The scattering length of the potential (1 + 2r)/(1 + r)⁵ in the s wave, bounded by its Born series

In the continuum in three dimensions, H = −∇² + g v(r) (ħ = 1, mass ½), with v(r) = (1 + 2r)/(1 + r)⁵. At zero energy and ℓ = 0 the radial function R approaches 1 − a/r. How tightly do N Born terms confine a at g = −6 and g = 20, and what changes with v multiplied by 1/(1 + r)²?

Bounds are rounded outwards (lower ones down, upper ones up), as is the limit on the eigenvalues x, but coefficients in formulas go to the nearest. Percentages, except shares of μ, come from the printed numbers.

Expand r R = Σ(−g)ⁿfₙ from the free solution f₀ = y − 1, where y = 1 + r. Later orders are bounded and solve −fₙ₊₁″ = v fₙ with fₙ₊₁(0) = 0. Then a = m₀g − m₁g² + m₂g³ − …, with mₙ = fₙ₊₁(∞).

v f₀ = 2/y³ − 3/y⁴ + 1/y⁵
f₁ = 7/12 − 1/y + 1/(2y²) − 1/(12y³)
m₀ = 7/12 ≈ 0.5833333
v f₁ = 7/(6y⁴) − 31/(12y⁵) + 2/y⁶ − 2/(3y⁷) + 1/(12y⁸)
f₂ = 33/560 − 7/(36y²) + 31/(144y³) − 1/(10y⁴) + 1/(45y⁵) − 1/(504y⁶)
m₁ = 33/560 ≈ 0.05892857
v f₂ = 33/(280y⁴) − 33/(560y⁵) − 7/(18y⁶) + 5/(8y⁷) − 299/(720y⁸) + 13/(90y⁹) − 11/(420y¹⁰) + 1/(504y¹¹)
f₃ = 1537/181440 − 11/(560y²) + 11/(2240y³) + 7/(360y⁴) − 1/(48y⁵) + 299/(30240y⁶) − 13/(5040y⁷) + 11/(30240y⁸) − 1/(45360y⁹)
m₂ = 1537/181440 ≈ 0.008471120
m₃ ≈ 0.001277311, m₄ ≈ 0.0001944840, m₅ ≈ 0.00002967845, m₆ ≈ 4.531386×10⁻⁶

These are moments of a positive measure μ on the eigenvalues x of the Birman–Schwinger kernel K = √v (−∇²)⁻¹ √v, and a = ∫ g dμ/(1 + gx). Here Tr K = 1/4 = 0.25 and Tr K² = 127/5040 ≈ 0.025198, which exceeds each x², so 0 < x < 1/6.2. For g > −6.2, Jensen's inequality for dμ shows that (7g/12)/(1 + 99g/980) is below a for repulsion and above it for attraction. For x dμ it gives a ≤ 7g/12 − (33g²/560)/(1 + 1537g/10692). For (1 − 6.2x)dμ, whose mean is (m₁ − 6.2m₂)/(m₀ − 6.2m₁) = 5813/197748, it gives a ≥ 0.266558g/(1 + 5813g/197748) + 0.316776g/(1 + 5g/31). With m₀m₂ − m₁² = 55969/38102400, m₀m₃ − m₁m₂ ≈ 0.00024591 and m₁m₃ − m₂² ≈ 3.5102×10⁻⁶, the two-point Gauss rule sharpens the first formula to (7g/12 + 0.0387260g²)/(1 + 0.167408g + 0.00238969g²). Decimals are shown rounded, while these formulas, the Born sums and the bounds use unrounded ones. The tables use such rules for N moments, fixing nodes at the ends of the range as needed (Radau, Lobatto), and gaps are relative to a as found by direct integration.

At g = −6 the sector has no bound state, since 6 < 6.2:
N | Born sum | lower | upper | gap
1 | −3.500 | −108.5 | −3.5 | 387%
2 | −5.621 | −69.3 | −8.8 | 223%
3 | −7.451 | −60.9 | −18.9 | 155%
4 | −9.107 | −55.0 | −25.8 | 108%
5 | −10.62 | −42.7 | −27.04 | 58%
6 | −12.00 | −29.7 | −27.1446 | 9.4%
7 | −13.27 | −27.30 | −27.14975 | 0.55%
Direct integration (uncertified) gives −27.14996, so the four-term sum misses by 66% and the Gauss rule by 5.0%.

At g = 20 the series diverges, its radius being below m₀/m₁ ≈ 9.899:
N | Born sum | lower | upper | gap
1 | 11.67 | 2.76 | 11.67 | 172%
2 | −11.90 | 3.86 | 6.09 | 43%
3 | 55.86 | 4.85 | 5.59 | 14%
4 | −148.5 | 5.120 | 5.37 | 4.8%
5 | 473.8 | 5.146 | 5.204 | 1.1%
6 | −1426 | 5.1914 | 5.2002 | 0.17%
7 | 4375 | 5.19180 | 5.19283 | 0.020%
Direct integration (uncertified) gives 5.19270, so the upper bound has 71% of the slack at N = 4.

With v multiplied by 1/(1 + r)²:
v f₀ = 2/y⁵ − 3/y⁶ + 1/y⁷
f₁ = 1/20 − 1/(6y³) + 3/(20y⁴) − 1/(30y⁵)
m₀ = 1/20 = 0.05
v f₁ = 1/(10y⁶) − 1/(20y⁷) − 1/(3y⁹) + 7/(15y¹⁰) − 13/(60y¹¹) + 1/(30y¹²)
f₂ = 731/415800 − 1/(200y⁴) + 1/(600y⁵) + 1/(168y⁷) − 7/(1080y⁸) + 13/(5400y⁹) − 1/(3300y¹⁰)
m₁ = 731/415800 ≈ 0.001758057
v f₂ = 731/(207900y⁶) − 731/(415800y⁷) − 1/(100y¹⁰) + 1/(120y¹¹) − 1/(600y¹²) + 1/(84y¹³) − 143/(7560y¹⁴) + 61/(5400y¹⁵) − 179/(59400y¹⁶) + 1/(3300y¹⁷)
f₃ = 15929/216216000 − 731/(4158000y⁴) + 731/(12474000y⁵) + 1/(7200y⁸) − 1/(10800y⁹) + 1/(66000y¹⁰) − 1/(11088y¹¹) + 11/(90720y¹²) − 61/(982800y¹³) + 179/(12474000y¹⁴) − 1/(792000y¹⁵)
m₂ = 15929/216216000 ≈ 0.00007367170
m₃ ≈ 3.166607×10⁻⁶
Now Tr K = 1/15 ≈ 0.066667 and Tr K² = 59/29700 ≈ 0.0019865, so 0 < x < 1/22. For g > −22, 0.0154415g/(1 + 14841g/1224080) + 0.0345585g/(1 + g/22) ≤ a ≤ g/20 − (731g²/415800)/(1 + 937g/22360). At g = −6 that is −0.38503 ≤ a ≤ −0.38454, around the integrated −0.3847432, a gap of 0.13% instead of 155%. The Gauss rule (g/20 + 0.000671960g²)/(1 + 0.0486003g + 0.000235409g²) gives a ≤ −0.3847397. Numerically, the largest x is 1/23.12 instead of 1/6.548, and its share of μ 78% instead of 61%.